Spectral gap of a quantum graph with eleven vertices and 17 wires

The wires are AI, BJ, EG, FK of length 1; AD, BC, DI, DJ, HI, HJ of length 2; AB, AE, CE, CG, DF, FI, GH of length 3. The Hamiltonian is −d²/dx², with ψ continuous and outgoing slopes that add up to zero at each vertex, so λ₁ = 0. Bound the gap λ₂. How far does it rise when two vertices are merged?

Bounds are rounded outwards (lower ones down, upper ones up). Percentages and ratios come from the printed bounds.

Cutting FK disconnects the graph, so rearrangement compares it only with an interval of the same length 37 (Nicaise): λ₂ ≥ π²/1369 ≥ 0.00720.

From above, take ψ linear on each wire, with A = 2, B = −2, C = −8, D = 5, E = −7, F = 11, G = −8, H = −1, I = 4, J = 0, K = 12.

wire | ℓ | ∫ψ′² | ∫ψ | ∫ψ²
AB | 3 | 16/3 | 0 | 4
AD | 2 | 9/2 | 7 | 26
AE | 3 | 27 | −15/2 | 39
AI | 1 | 4 | 3 | 28/3
BC | 2 | 18 | −10 | 56
BJ | 1 | 4 | −1 | 4/3
CE | 3 | 1/3 | −45/2 | 169
CG | 3 | 0 | −24 | 192
DF | 3 | 12 | 24 | 201
DI | 2 | 1/2 | 9 | 122/3
DJ | 2 | 25/2 | 5 | 50/3
EG | 1 | 1 | −15/2 | 169/3
FI | 3 | 49/3 | 45/2 | 181
FK | 1 | 1 | 23/2 | 397/3
GH | 3 | 49/3 | −27/2 | 73
HI | 2 | 25/2 | 3 | 26/3
HJ | 2 | 1/2 | −1 | 2/3
all | 37 | 815/6 | −2 | 1207

With its mean removed, λ₂ ≤ (815/6)/(1207 − (−2)²/37) = 6031/53586 ≤ 0.1126.

On all such functions, ∫ψ′² − 0.111∫ψ² has the diagonal (1.834, 1.611, 0.8707, 1.500, 1.408, 1.408, 1.408, 1.074, 2.037, 1.815, 0.963) and the off-diagonals −1.0185 for ℓ = 1, −0.537 for ℓ = 2 and −0.3888 for ℓ = 3. Of its pivots 1.83, 1.53, 0.682, 1.33, 1.05, 1.29, −0.328, 1.54, 1.27, 1.67, 0.0081, one is negative, so these functions' gap exceeds 0.111. The rest of a general ψ vanishes at the vertices, adds its energy without a cross term, and costs at least π²/9. By Cauchy–Schwarz, 1/λ₂ ≤ 1/0.111 + 9/π², so λ₂ ≥ 0.1007. Dividing the wires into equal elements, the same two arguments give:

length | nodes | lower | upper | width/upper | time
1 | 31 | 0.1049 | 0.1061 | 1.1% | 3 ms
1/2 | 68 | 0.10512 | 0.10541 | 0.28% | 5 ms
1/4 | 142 | 0.105157 | 0.105228 | 0.067% | 10 ms
1/8 | 290 | 0.105166 | 0.105185 | 0.018% | 70 ms

On a wire of length ℓ, a solution of energy k² is fixed by its end values, which allows an exact count. The number of levels below k² is Σ⌊kℓ/π⌋ plus the number of negative Gaussian pivots of the vertex matrix with diagonal Σ cot kℓ and off-diagonals −1/sin kℓ.

Here every kℓ is below π, so only the pivots count.

k | pivots, A to K | count
0.32429 | 5.66, 4.72, 2.10, 4.12, 3.21, 3.98, −1.10, 4.65, 3.80, 5.06, 0.00019 | 1
0.3243 | 5.66, 4.72, 2.10, 4.12, 3.21, 3.98, −1.10, 4.65, 3.80, 5.06, −1.2×10⁻⁵ | 2

The count alone gives 0.1051640 ≤ λ₂ ≤ 0.1051705, and its lower bound is 15 times the first one. The elements' best lower bound is sharper, so in all 0.105166 ≤ λ₂ ≤ 0.1051705.

Merging is one constraint, so the new gap lies between λ₂ and λ₃. The same count gives λ₃ ≤ 0.2634, and is repeated for eight of the 55 pairs, starting where the trial ψ differs most.

merged | trial ψ at its vertices | new λ₂ ≥ | new λ₂ ≤ | change of midpoint
C with K | −8, 12 | 0.20177 | 0.20178 | +92%
B with F | −2, 11 | 0.14848 | 0.14849 | +41%
G with I | −8, 4 | 0.17582 | 0.17583 | +67%
A with E | 2, −7 | 0.14669 | 0.14671 | +39%
D with K | 5, 12 | 0.11474 | 0.11475 | +9.1%
D with F | 5, 11 | 0.11718 | 0.11719 | +11%
I with J | 4, 0 | 0.11358 | 0.11359 | +8.0%
C with E | −8, −7 | 0.10543 | 0.10544 | +0.25%

Among these, the largest rise is 92%, for C with K.